Two spinless fermions in a box with two barriers, in one dimension

Two spinless fermions (ħ = m = 1) move in the continuum between hard walls at x = ±2, in the potential v(x) = χ[−0.75, −0.25] + 4χ[0.25, 0.75], where χ is 1 on its interval and 0 elsewhere. They have the softened dipolar repulsion w(r) = 2/(r² + 0.5625)^(3/2). E is the lowest level, and E′ the second level.

Bounds, including those on w, one-particle levels and Onsager's cost, are rounded outwards (lower ones down, upper ones up). Tabulated gaps come from the printed numbers.

The lowest one-particle levels are:
orbital | free wavenumber | energy to first order in v | certified at least
1 | (1/4)π | 0.308 + 1.056 | 1.004
2 | (1/2)π | 1.234 + 0.625 | 1.797
3 | (3/4)π | 2.776 + 0.278 | 3.093
4 | π | 4.935 + 1.023 | 6.033
Dropping w gives E ≥ 1.004 + 1.797 = 2.801, and w ≥ w(4) ≥ 0.029 raises that to 2.830.

Onsager: w is positive definite, so the two particles with countercharges 0.7 and 0.6 at −1 and 1.25 have energy ≥ 0, self-terms included. In place of their repulsion, v gains 0.7w(|x + 1|) + 0.6w(|x − 1.25|), at a cost of ½(2 + 0.7² + 0.6²)w(0) + 0.42w(2.25) ≤ 6.819. The new levels give E ≥ 3.069 + 4.241 − 6.819 = 0.491, worse than dropping w.

A preliminary trial state gives E ≤ 3.18. Bazley's inequality w ≥ P[P(w + c)⁻¹P]⁻¹P − c holds for any projection P and shift c > 0. If P keeps the orbital products with energy under the cutoff 3.18 + c, all others stay at or above 3.18, and a finite matrix gives the bound. For the orbitals (1,2) alone, ⟨w⟩ ≈ 0.899 − 0.455 ≈ 0.444 would become 1/0.98376 − 0.7 ≈ 0.317 at c = 0.7. The cutoff 3.88 keeps one state and gives 3.118. The final trial state's main configurations in the first eight orbitals have these uncertified weights.
orbitals | energy | in that matrix's lowest state | in the final trial state
(1,2) | 1.004 + 1.797 = 2.801 | 1.0000 | 0.9734
(2,3) | 1.797 + 3.093 = 4.890 | left out | 0.0177
(1,3) | 1.004 + 3.093 = 4.097 | left out | 0.0073
(1,4) | 1.004 + 6.033 = 7.037 | left out | 0.0007
(3,4) | 3.093 + 6.033 = 9.126 | left out | 0.0007
all others | – | under 0.0005 | 0.0002

Rayleigh–Ritz gives upper bounds, and gaps are relative to w's effect, 0.369.
c | cutoff | states | lower | upper | gap | time
0.7 | 3.88 | 1 | 3.11 | 3.25 | 38% | 20 ms
3 | 6.18 | 3 | 3.164 | 3.180 | 4.3% | 20 ms
10 | 13.18 | 10 | 3.1697 | 3.1708 | 0.30% | 30 ms
30 | 33.18 | 32 | 3.16990 | 3.17010 | 0.054% | 30 ms
At the fixed cutoff 13.18, c = 0.5 gives 3.16524, c = 5 gives 3.16909, c = 10 gives 3.16973 and c = 11 gives only the omitted states' 13.18 − 11 = 2.18. Altogether 3.16990 ≤ E ≤ 3.17010. Even without w, the enclosures of the orbital energies would leave a gap of 0.00022.

The same method encloses the other states.
state | bound without w | main orbitals and weight | lower | upper | minus E
second level | 4.097 | (1,3), 92% | 5.06584 | 5.06615 | [1.89574, 1.89625]
third level | 4.890 | (2,3), 91% | 5.55490 | 5.55520 | [2.38480, 2.38530]

Other repulsions give:
w | E | E′ − E
0.2/(r² + 0.5625)^(3/2) | [2.84525, 2.84548] | [1.36052, 1.36096]
0.5/(r² + 0.5625)^(3/2) | [2.90687, 2.90709] | [1.45664, 1.45708]
1/(r² + 0.5625)^(3/2) | [3.00181, 3.00202] | [1.61236, 1.61283]
3/(r² + 0.5625)^(3/2) | [3.31766, 3.31785] | [2.12938, 2.12988]